Beyond T2 with three-electron density matrices: cyanogen (NCCN), (8e, 8o)

The model geometry is linear, with these bond lengths in Å: C1–N1, C2–N2 1.15; C1–C2 1.38. H is the Coulomb Hamiltonian of 8 electrons in the 8 natural orbitals of a ¹Ag CASSCF/def2-SVP solution, with 9 inner orbitals (5 ag, 4 b₁u) kept full. This finite model is defined by its integrals in double precision, and its lower bounds say nothing about the continuum.

Orbitals (D2h labels; main atomic weights):
1 (b₂u), 2 (b₃u): π(C–N, C–C); C 2p 61%, N 2p 39%
3 (b₂g), 4 (b₃g): π(C–N); N 2p 64%, C 2p 36%
5 (b₂u), 6 (b₃u): π*(C–N); N 2p 60%, C 2p 39%
7 (b₂g), 8 (b₃g): π*(C–N, C–C); C 2p 63%, N 2p 36%

The determinant Φ with occupations |22220000⟩ lies at −184.4365 hartree. E is H's lowest singlet eigenvalue, in millihartree (mEh) from there, and −E will be called the correlation energy. How much of the gap that the two-electron conditions leave do the four three-electron conditions close, and which of them matter?

Energy bounds are rounded outwards (lower ones down, upper ones up). The gaps and percentages that follow come from the printed numbers, except the last sentence's shares, which are rounded to add up to 100%.

⟨H⟩ is linear in the one- and two-electron density matrices (the moments), so its minimum under conditions that every state obeys is a lower bound, here certified in interval arithmetic. The minimizing moments are called the optimum. With annihilators a, occupations n = a†a and their total N, ⟨B†B⟩ ≥ 0 for any linear combination B of monomials aa (D), a†a† (Q) or a†a (G). For aaa (T1) or a†aa (T2), the three-electron terms cancel in ⟨B†B + BB†⟩ ≥ 0. The moments are spin-invariant, and obey the sum rules ⟨X(N − 8)⟩ = ⟨XS_z⟩ = 0 for X = 1 or a†a.

Full CI (468 ¹Ag functions) gives a state Ψ with the leading weights |22220000⟩ 0.874, |21120110⟩ 0.015, |12211001⟩ 0.015, |22111100⟩ 0.015, |22202000⟩ 0.011, |22020200⟩ 0.011. Ψ proves E ≤ −171.0849 and is numerically exact, so a lower bound's gap to that is its own slack. With two-electron moments alone:
conditions | E ≥ | gap | gap over −E | seconds
DQG | −184.45 | 13.3651 | 7.8% | 0.2
DQG+T1 | −179.15 | 8.0651 | 4.7% | 0.6
DQG+T1+T2 | −173.11 | 2.0251 | 1.2% | 2.7

T1 and T2 each ask only that a sum of two squares be positive. With three-electron moments as further unknowns, each square can be held positive alone: ⟨B†B⟩ ≥ 0 for B of type aaa (D3) and a†a†a† (Q3), which add up to T1, and a†aa (E3) and a†a†a (F3), which add up to T2. The sum rules, now also with X = a†a†aa, tie the 56 electron triples to the 28 pairs. The unknowns grow from 316 to 4,348, and the new conditions are matrices of these sizes, by spatial symmetry.
operators | b₂g | b₃g | b₂u | b₃u
D3, Q3, spin 1/2 | 42 | 42 | 42 | 42
D3, Q3, spin 3/2 | 14 | 14 | 14 | 14
E3, F3, spin 1/2 | 128 | 128 | 128 | 128
E3, F3, spin 3/2 | 56 | 56 | 56 | 56

Each line below adds some of them to DQG+T1+T2. An eigenvalue is the least value of a condition's mean square over B with coefficients of norm 1, and the last column has those below −10⁻⁵ of the conditions left out, at the optimum found. That optimum is uncertified. Its three-electron moments do not enter ⟨H⟩ and need not be unique, so one violated inequality can sometimes be mended at no cost, even where the whole condition cannot.
added | E ≥ | gap over −E | share of the DQG+T1+T2 gap closed | seconds | eigenvalues
D3 and Q3 | −173.11 | 1.2% | 0% | 94 | E3 −0.011, F3 −0.011
E3 | −171.414 | 0.19% | 84% | 112 | D3 −0.00039, Q3 −0.00072, F3 −0.0011
F3 | −171.443 | 0.21% | 82% | 94 | D3 −0.0011, Q3 −0.00028, E3 −0.0014
E3 and F3 | −171.1861 | 0.059% | 95% | 103 | D3 −0.00022, Q3 −0.00009
all four | −171.1807 | 0.056% | 95% | 108 | –

With D3 and Q3, the optimum violates E3, for example on orbitals 2 [π(C–N, C–C)], 3 [π(C–N)], 5, 6 [π*(C–N)] and 7, 8 [π*(C–N, C–C)]. Take B₁ = a†₂↓a₆↑a₅↑, B₂ = a†₃↓a₇↑a₅↑ and B₃ = a†₃↓a₈↑a₆↑.
rounded mean of | Ψ | optimum
B₁†B₁ = (1−n₂↓)n₅↑n₆↑ = n₅↑n₆↑ − n₂↓n₅↑n₆↑ | 0.00094 | 0.00057
B₂†B₂ = (1−n₃↓)n₅↑n₇↑ | 0.00073 | 0.00038
B₃†B₃ = (1−n₃↓)n₆↑n₈↑ | 0.00082 | 0.00030
B₁†B₂ = −n₅↑a†₃↓a†₆↑a₇↑a₂↓ | −0.00053 | −0.00050
B₁†B₃ = n₆↑a†₃↓a†₅↑a₈↑a₂↓ | −0.00039 | −0.00049
B₂†B₃ = (1−n₃↓)a†₅↑a†₇↑a₈↑a₆↑ | 0.00032 | 0.00000
For B = B₁ + B₂ + B₃, the last column gives ⟨B†B⟩ = 0.00057 + 0.00038 + 0.00030 − 2×0.00050 − 2×0.00049 + 2×0.00000 = −0.00073, against 0.00129 in Ψ. T2 lets this pass, because the optimum's ⟨BB†⟩ is about 2.7, which makes up for it. Imposing this 3×3 block alone gains next to nothing.

The optima can be compared with Ψ. In this selection, n with no arrow counts both spins, and S is an orbital's spin.
rounded mean of | Ψ | all four | DQG+T1+T2 | DQG
n₁, n₂ | 1.945 | 1.945 | 1.943 | 1.938
n₃, n₄ | 1.921 | 1.921 | 1.918 | 1.907
n₅, n₆ | 0.088 | 0.088 | 0.091 | 0.103
n₇, n₈ | 0.046 | 0.046 | 0.047 | 0.052
a†₆↑a†₆↓a₃↓a₃↑ | −0.108 | −0.108 | −0.109 | −0.132
a†₅↑a†₅↓a₁↓a₁↑ | −0.071 | −0.071 | −0.072 | −0.071
a†₇↑a†₇↓a₃↓a₃↑ | −0.052 | −0.052 | −0.053 | −0.056
S₁·S₄ | −0.012 | −0.012 | −0.013 | −0.006
S₅·S₈ | −0.012 | −0.012 | −0.013 | −0.008

So −171.1807 ≤ E ≤ −171.0849. The three-electron conditions divide the gap by about 2.0251/0.0958 = 21, for 40 times the run time. What is left is the sum of the certificate's squares in Ψ. In the one found, before rounding, F3 holds 49%, E3 holds 47%, Q3 holds 3% and the others 1%.